Temple's bound by hand for the lowest Pᵉ level of charges −2, −1, +4 with masses 8, 1, 72

Particles 1, 2 and 3 have charges −2, −1, +4 and masses 8, 1, 72, and move in continuous space. With ħ = 1,
H = p₁²/16 + p₂²/2 + p₃²/144 − 8/r₁ − 4/r₂ + 2/r₁₂,
where r₁ and r₂ are measured from particle 3 and p₃ = −p₁ − p₂.
The Pᵉ sector has L = 1 and even parity. It has no s orbitals, so its continuum starts at E∞ = −57.6, the 2p energy of the pair (1, 3), whose reduced mass is 7.2. Enclose its lowest level E₁ with a single exponential, relative to the binding energy B = E∞ − E₁.

Bounds are rounded outwards (lower ones down, upper ones up). Gaps and the final percentages come from the printed numbers.

Removing the recoil. Particle 3's kinetic energy and a share of particle 1's attraction form a hydrogenic problem, with no s wave in this sector, so p₃²/144 − 0.8/r₁ ≥ −72 × 0.8²/8. That leaves an atom with a fixed centre:
H ≥ H′ = p₁²/16 + p₂²/2 − 7.2/r₁ − 4/r₂ + 2/r₁₂ − 5.76

The next level. Removing the positive term 2/r₁₂ lowers the first levels to −59.6 (2p2p), −58.48888… (2p3p), −58.1 (2p4p) and −57.92 (2p5p). On 2p2p, 2p3p and 2p4p, r₁₂ has the matrix D ≈ [1.2536, −0.44148, −0.18458; −0.44148, 3.1266, −0.93982; −0.18458, −0.93982, 5.7509], and by Cauchy–Schwarz 1/r₁₂ is at least the operator that is D⁻¹ on them and 0 elsewhere (Bazley's projection). Adding 2D⁻¹ to their energies gives [−57.89476, 0.27052, 0.09894; 0.27052, −57.77325, 0.12563; 0.09894, 0.12563, −57.72852], with eigenvalues −58.1113, −57.8241 and −57.4611. 2p5p and the higher states stay put, so, rounding down, E₂ ≥ −57.92. With no level in between, (H − E₁)(H + 57.92) ≥ 0, which is Temple's E₁ ≥ ⟨H⟩ − σ²/(−57.92 − ⟨H⟩) for a state with ⟨H⟩ < −57.92 and variance σ².

An uncorrelated function. Take φ = A exp(−28.8r₁ − 0.9r₂), with wⱼ = xⱼ + iyⱼ, A = w₁z₂ − z₁w₂ and θᵢ the angle at particle i:
Hφ/φ ≈ −58.01063 − 2.175/r₂ + 2/r₁₂ − 0.36 cos θ₃.
Here ⟨1/r₂⟩ = 0.45, ⟨1/r₁₂⟩ ≈ 0.449563 and ⟨cos θ₃⟩ = 0, so ⟨H⟩ ≈ −58.01063 − 0.97875 + 0.89913 = −58.09025, which rounds up to −58.0902. Also ⟨1/r₁₂²⟩ ≈ 0.269224, ⟨1/r₂²⟩ = 0.27, ⟨1/(r₂r₁₂)⟩ ≈ 0.269277, ⟨cos² θ₃⟩ = 0.2 and ⟨cos θ₃/r₁₂⟩ ≈ 0.00465093. The covariances of 1/r₂, 1/r₁₂ and cos θ₃ are
[0.067500, 0.066974, 0; 0.066974, 0.067117, 0.0046509; 0, 0.0046509, 0.20000].
Weighted by the coefficients in Hφ/φ, the diagonal gives 0.31932 + 0.26847 + 0.02592 and the cross terms −0.58937, so σ² ≈ 0.02434. Subtracting 0.02434/0.1702 gives −58.234 ≤ E₁ ≤ −58.0902.

A correlated function. Take φ = A exp(−28.8r₁ − 0.9r₂ − 0.1r₁₂):
Hφ/φ = −58.01625 − 2.175/r₂ + 2.225/r₁₂ − 0.36 cos θ₁ − 0.09 cos θ₂ − 0.36 cos θ₃.
Here ⟨1/r₂⟩ ≈ 0.499940, ⟨1/r₁₂⟩ ≈ 0.499461, ⟨cos θ₁⟩ ≈ 0.0312126, ⟨cos θ₂⟩ ≈ 0.998802 and ⟨cos θ₃⟩ ≈ 0.00346806, so ⟨H⟩ ≈ −58.016250 − 1.087370 + 1.111301 − 0.011237 − 0.089892 − 0.001249 = −58.094697, which rounds up to −58.0946. The covariances of 1/r₂, 1/r₁₂, cos θ₁, cos θ₂ and cos θ₃ are
[0.0832751, 0.0825412, 0.00573203, −5.73939e-4, −1.99285e-6; 0.0825412, 0.0828112, −1.78397e-5, −5.70871e-4, 0.00573203; 0.00573203, −1.78397e-5, 0.199878, −3.96438e-5, −0.199522; −5.73939e-4, −5.70871e-4, −3.96438e-5, 1.19629e-5, −3.98569e-5; −1.99285e-6, 0.00573203, −0.199522, −3.98569e-5, 0.200017].
Weighted by the coefficients in Hφ/φ, the diagonal gives 0.3939433 + 0.4099672 + 0.0259042 + 0.00000010 + 0.0259222 and the cross terms −0.8507939, so σ² ≈ 0.004943. Subtracting 0.004943/0.1746 gives −58.1230 ≤ E₁ ≤ −58.0946.

For scale, a separate calculation with 111 Hylleraas terms gives −58.0948290 ≤ E₁ ≤ −58.0948278, whose upper end gives B ≈ 0.495. These are several choices of exp(−αr₁ − βr₂ + γr₁₂), some tuned on a coarse grid:
choice | α, β, γ | E₁ ≤ | σ² | E₁ ≥ | gap/B
hydrogenic | 28.8, 1.9726…, 0 | −57.6090 | 1.32 | none, as ⟨H⟩ > −57.92 | –
tuned for ⟨H⟩ at γ = 0 | 28.8, 1, 0 | −58.0942 | 0.0268 | −58.249 | 0.31
tuned for Temple at γ = 0 | 28.8, 0.9, 0 | −58.0902 | 0.02434 | −58.234 | 0.29
tuned for ⟨H⟩ | 28.8, 0.9, −0.1 | −58.0946 | 0.004943 | −58.1230 | 0.057
tuned for Temple | 28.8, 0.9, −0.1 | −58.0946 | 0.004943 | −58.1230 | 0.057
exact cusps | 28.8, 1.9726…, 8/9 | −58.0229 | 3.16 | −88.8 | 62

One more term, ψ = (1 + t f) A exp(−28.8r₁ − 0.9r₂ − 0.1r₁₂), with t chosen for the lower bound:
f | t | E₁ ≤ | σ² | E₁ ≥ | gap/B
r₁₂ | 0.021 | −58.0947 | 0.00376 | −58.1163 | 0.044
r₁₂² | 0.0022 | −58.09474 | 0.00454 | −58.1208 | 0.053
r₁r₂ cos θ₃ | −0.0032 | −58.0947 | 0.004699 | −58.1216 | 0.054
r₂² | 0.0068 | −58.0943 | 0.00483 | −58.1221 | 0.056
(r₁₂ − r₂) | 0.017 | −58.0947 | 0.00401 | −58.1177 | 0.046
The table leaves out f = (r₁ − r₂)², r₁r₂, r₁ and r₂, each of which removes under 3% of the lower bound's error. For f = r₁₂, in Lehmann's form, E₁ ≥ −57.92 + ‖(H + 57.92)ψ‖²/⟨ψ|H + 57.92|ψ⟩ ≈ −57.92 − (0.03546 + 0.05966t + 2.908t²)/(0.1747 + 0.8860t + 0.7782t²), which at t = 0.021 is at least −58.1163.

Measured from −58.0948278, that function's upper bound is 0.026% of B higher and its lower bound 4.3% lower, against 300% without repulsion. Bazley's small matrix itself gives E₁ ≥ −58.112, which is 3.5% lower, and so beats every Temple bound from these one- and two-term functions.